Temple and Schur bounds for Mn₃Ni as a three-armed star

Site 1 is Ni²⁺ (s = 1); sites 2, 3, 4 are Mn²⁺ (s = 5/2). H = Σ J Sᵢ·Sⱼ over 3 bonds (model values, cm⁻¹):
J = 5 on 1–2
J = 4 on 1–3
J = 3 on 1–4
Bound E(S), the lowest energy of total spin S, and find the ground state's spin.

Bounds are rounded outwards (lower ones down, upper ones up), and the squared elements w and the terms of Schur's sum are rounded up. Errors and differences come from the printed numbers.

With S(…) summing spins, H is H₀ = 4 S₁·S(2,3,4) plus V = S₁·S₂ − S₁·S₄. If S(2,4) and S(2,3,4) have spins a and b, H₀ has Kambe's levels ε = −2 b(b+1) + 2 S(S+1) − 4. Piece by piece,
  S₁·S₂ ≥ −1×(5/2 + 1) = −3.5
  −S₁·S₄ ≥ −1×(5/2) = −2.5
So V ≥ −3.5 − 2.5 = −6.

By Weyl, a sector's nth level is at least its nth ε − 6; ρ is this bound for n = 2. Its first Kambe state has ⟨H⟩ = η ≥ E, where each bond of V adds J × projection factors × the dot product of the groups it joins. V's squared elements w to other states follow from 6j symbols, and only nonzero ones are listed. Temple gives E ≥ η − Σw/(ρ − η) if η < ρ. The Schur complement gives E ≥ L if L < ρ and Σ w/(ε − 6 − L) ≤ η − L.

S = 13/2, 6 multiplets: (a, b) = (5, 15/2) at ε = −34, (4, 13/2) at −4, (5, 13/2) at −4, (3, 11/2) at 22, …
  η = −34 + 1×(1/3)×(−17/2) − 1×(1/3)×(−17/2) = −34, and ρ = −10.
  To (4, 13/2) at −4: w = (1 + 1)²×26/21 < 4.953
  Temple: E ≥ −34 − 4.953/24 ≥ −34.207.
  Schur: L = −34.205 works, as 4.953/24.205 ≤ 0.2047 ≤ 0.205.

S = 11/2, 9 multiplets: (a, b) = (4, 13/2) at ε = −30, (5, 13/2) at −30, (3, 11/2) at −4, (4, 11/2) at −4, …
  η = −30 + 1×(4/13)×(−15/2) − 1×(4/13)×(−15/2) = −30. The lowest ε is degenerate, so Weyl's E ≥ −36 stands.

S = 9/2, 12 multiplets: (a, b) = (3, 11/2) at ε = −26, (4, 11/2) at −26, (5, 11/2) at −26, (2, 9/2) at −4, …
  η = −26 + 1×(3/11)×(−13/2) − 1×(3/11)×(−13/2) = −26. The lowest ε is degenerate, so Weyl's E ≥ −32 stands.

Diagonalization certifies −34.16518 ≤ E(13/2) ≤ −34.16517. Errors from that upper end, relative to η − E ≈ −34 + 34.16517 = 0.16517, with Schur and Ritz keeping the lowest Kambe states exactly:
  Weyl: ≥ −40 (3533%)
  Temple: ≥ −34.207 (25%)
  1 state: ≥ −34.205 (24%), ≤ −34 (100%)
  3 states: ≥ −34.16530 (0.079%), ≤ −34.16418 (0.60%)

For other spins Weyl gives E(7/2) ≥ −28 from (2, 9/2), E(5/2) ≥ −24 from (1, 7/2), E(3/2) ≥ −20 from (0, 5/2), and no less for the rest. That leaves S = 11/2 and 13/2 open. With every sector diagonalized, E(13/2) ≤ −34.16517 and any other spin has E ≥ −30.9225, so 13/2 is lowest, by at least 3.24267 cm⁻¹.